Casimir bounds for V₈ as a gyroelongated triangular bipyramid

Sites 1…6 are V⁴⁺ (s = 1/2); sites 7, 8 are V³⁺ (s = 1). H = Σ J Sᵢ·Sⱼ over 18 bonds (model values, cm⁻¹):
J = 100 on 1–4, 2–5, 3–6
J = 60 on 1–7, 2–7, 3–7, 4–8, 5–8, 6–8
J = 20 on 1–2, 1–3, 1–5, 2–3, 2–6, 3–4, 4–5, 4–6, 5–6
Bound E₀, the lowest of its 576 energies, by splitting H into solvable pieces.

Bounds are rounded outwards (lower ones down, upper ones up). Gaps, the slack and its shares come from the printed numbers.

If H is a sum of pieces, E₀ is at least the sum of their lowest eigenvalues. S(A) sums the spins on the sites A, so S(A)² = Σ s(s+1) + 2Σ Sᵢ·Sⱼ. Two such spins of sizes a and b, coupled to c (written a ⊗ b → c), have S(A)·S(B) = [c(c+1) − a(a+1) − b(b+1)]/2. Images are under the 6 symmetries generated by (1 3 2)(4 6 5) and (1 5)(2 4)(3 6)(7 8).

Minimizing each bond, E₀ ≥ −9×20×(1/2)×(1/2 + 1) − 3×100×(1/2)×(1/2 + 1) − 6×60×(1/2)×(1 + 1) = −720. That would need S₁·S(2,3,4,5,7) = −4×0.75 − 1 = −4, below its minimum −2.

A star is a site with some of its neighbours. A linear program shares the couplings among stars:
  10 S₁·S(2,3,4,5,7) ≥ −10×(1/2)×(3 + 1) = −20 [6 images]
  10 S₇·S(1,2,3) ≥ −10×1×(3/2 + 1) = −25; likewise S₈·S(4,5,6)
  40 S₁·S(4,7) ≥ −40×(1/2)×(3/2 + 1) = −50; likewise S₂·S(5,7), S₃·S(6,7), S₄·S(1,8), S₅·S(2,8) and S₆·S(3,8)
Pairs in several pieces get their full J: 2×10 = 20 on 1–2, 1–5; 2×40 + 2×10 = 100 on 1–4; 40 + 2×10 = 60 on 1–7 (and pairs equivalent by symmetry). So E₀ ≥ −6×20 − 2×25 − 6×50 = −470. No weights do better: ⟨Sᵢ·Sⱼ⟩ = −0.25 on 1–2, 1–3, 1–5, 2–3, 2–6, 3–4, 4–5, 4–6, 5–6; −5/12 on 1–4, 2–5, 3–6; −5/6 on 1–7, 2–7, 3–7, 4–8, 5–8, 6–8 obeys all such inequalities at this energy. But it makes S(1,2,3,7)² = 4.25 + 2×(−3×0.25 − 3×5/6) = −2.25, below its minimum 0.75.

Adding triangles and tetrahedra:
  5 S₁·S(4,5,7) ≥ −5×(1/2)×(2 + 1) = −7.5; likewise S₂·S(5,6,7), S₃·S(4,6,7), S₄·S(1,3,8), S₅·S(1,2,8) and S₆·S(2,3,8)
  7.5 S(1,2,3,7)² ≥ 7.5×(1/2)×(3/2) = 5.625; likewise S(4,5,6,8)²
  40 S₁·S(4,7) ≥ −40×(1/2)×(3/2 + 1) = −50; likewise S₂·S(5,7), S₃·S(6,7), S₄·S(1,8), S₅·S(2,8) and S₆·S(3,8)
  2.5 S(1,2,5)² ≥ 2.5×(1/2)×(3/2) = 1.875; likewise S(1,3,4)², S(1,4,5)², S(2,3,6)², S(2,5,6)² and S(3,4,6)²
Pairs in several pieces get their full J: 15 + 5 = 20 on 1–2; 2×40 + 4×5 = 100 on 1–4; 4×5 = 20 on 1–5; 40 + 15 + 5 = 60 on 1–7 (and pairs equivalent by symmetry). Subtract the squares' s(s+1) terms, 90×0.75 + 15×2 = 97.5. So E₀ ≥ −6×7.5 + 2×5.625 − 6×50 + 6×1.875 − 97.5 = −420. Bicliques such as S(1,6)·S(2,3,4,5) gain nothing.

S(A)², S(B)² and S(A)·S(B) commute, so mixed pieces are solvable too, bonded or not:
  10 S₁·S(2,4,5,7) + S(2,4,5,7)² is least at 1/2 ⊗ 5/2 → 2: 10×(−1.75) + 8.75 = −8.75 [6 images]
  −2 S₁·S(3,6,8) + 0.5 S(3,6,8)² is least at 1/2 ⊗ 1 → 3/2: −2×0.5 + 0.5×2 = 0 [6 images]
  5 S(1,2,3,7)² ≥ 5×(1/2)×(3/2) = 3.75; likewise S(4,5,6,8)²
  37 S₁·S(4,7) − 1.5 S(4,7)² is least at 1/2 ⊗ 3/2 → 1: 37×(−1.25) − 1.5×3.75 = −51.875 [6 images]
Pairs in several pieces get their full J: 2×10 + 2 − 2 = 20 on 1–2; 2×37 + 2×10 + 2×2 + 2×1 = 100 on 1–4; 2×10 = 20 on 1–5; 2×2 − 2×2 = 0 on 1–6; 37 + 2×10 + 2 + 1 = 60 on 1–7; 2×2 + 1 − 2 − 3 = 0 on 1–8 (and pairs equivalent by symmetry). Subtract the squares' s(s+1) terms, 45×0.75 + 10×2 = 53.75. So E₀ ≥ −6×8.75 + 2×3.75 − 6×51.875 − 53.75 = −410.

Any state's mean energy bounds E₀ from above. A collinear state with 4, 5, 6, 7 down frustrates 1–2, 1–3, 2–3, 4–5, 4–6, 5–6 and gives −6×30 − 3×25 − 3×5 + 6×5 = −240. In a coupled state Sᵢ acts as gᵢS(A) (projection theorem), with g = 1 at first. Joining A to B adds the energy K times the product S(A)·S(B), where K = Σ J gᵢgⱼ over the bonds between them:
  Align S(1,8) to 3/2: g = 1/3 for s = 1/2 and 2/3 for s = 1.
  Align S(6,7) to 3/2: g = 1/3 for s = 1/2 and 2/3 for s = 1.
  S₃ with S(6,7), 1/2 ⊗ 3/2 → 1: product (2 − 0.75 − 3.75)/2 = −1.25, K = 100×(1/3) + 60×(2/3) = 220/3, energy −275/3; g scales by (0.75 − 1.25)/2 = −1/4 and 5/4.
  S(1,8) with S₄, 3/2 ⊗ 1/2 → 1: product (2 − 3.75 − 0.75)/2 = −1.25, K = 100×(1/3) + 60×(2/3) = 220/3, energy −275/3; g scales by (3.75 − 1.25)/2 = 5/4 and −1/4.
  S(1,4,8) with S₂, 1 ⊗ 1/2 → 3/2: product (3.75 − 2 − 0.75)/2 = 0.5, K = 20×(5/12) = 25/3, energy 25/6; g scales by (2 + 0.5)/3.75 = 2/3 and 1/3.
  S(1,2,4,8) with S(3,6,7), 3/2 ⊗ 1 → 1/2: product (0.75 − 3.75 − 2)/2 = −2.5, K = 785/18, energy −3925/36; g scales by (3.75 − 2.5)/0.75 = 5/3 and −2/3.
  S(1,2,3,4,6,7,8) with S₅, 1/2 ⊗ 1/2 → 0: product (0 − 0.75 − 0.75)/2 = −0.75, K = 20×(25/54) + 100×(5/9) + 2×20×(−5/18) + 60×(25/27) = 2950/27, energy −1475/18.
So E₀ ≤ −2×275/3 + 25/6 − 3925/36 − 1475/18 = −13325/36, with S = 0.

method | certified E₀ | relative gap to −390.06
18 bonds | ≥ −720.00 | 85%
+ 164 stars | ≥ −470.00 | 20%
+ 16 triangles and tetrahedra | ≥ −420.00 | 7.7%
+ 48 bicliques | ≥ −420.00 | 7.7%
20 pieces as above | ≥ −410.00 | 5.1%
SDP, ⟨O†O⟩ ≥ 0 for O linear in the spins (7 moments, <0.1 s) | ≥ −620.91 | 59%
SDP, O quadratic (59 moments, <0.1 s) | ≥ −391.50 | 0.37%
collinear | ≤ −240.00 | 38%
coupled | ≤ −370.13 | 5.1%
diagonalization (blocks ≤ 43, <0.1 s) | −390.07 to −390.06 | 0

Uncertified ⟨Sᵢ·Sⱼ⟩, averaged over images, in the ground state (coupled state in brackets): 0.191 (0.197) on 1–2, −0.467 (−0.417) on 1–4, −0.199 (−0.266) on 1–5, −0.725 (−0.702) on 1–7. The last split's slack, −390.06 + 410 = 19.94, divides among its pieces by how far their means in that state (from unrounded correlations) exceed their minima:
piece | mean | minimum | share with images
37 S₁·S(4,7) − 1.5 S(4,7)² | −49.5 | −51.875 | 71%
5 S(1,2,3,7)² | 5.2 | 3.75 | 15%
10 S₁·S(2,4,5,7) + S(2,4,5,7)² | −8.38 | −8.75 | 11%
−2 S₁·S(3,6,8) + 0.5 S(3,6,8)² | 0.085 | 0 | 3%

Diagonalization finds S = 0 for the ground state. It puts other total spins, led by 1, above −352.14, so at least 37.92 cm⁻¹ higher.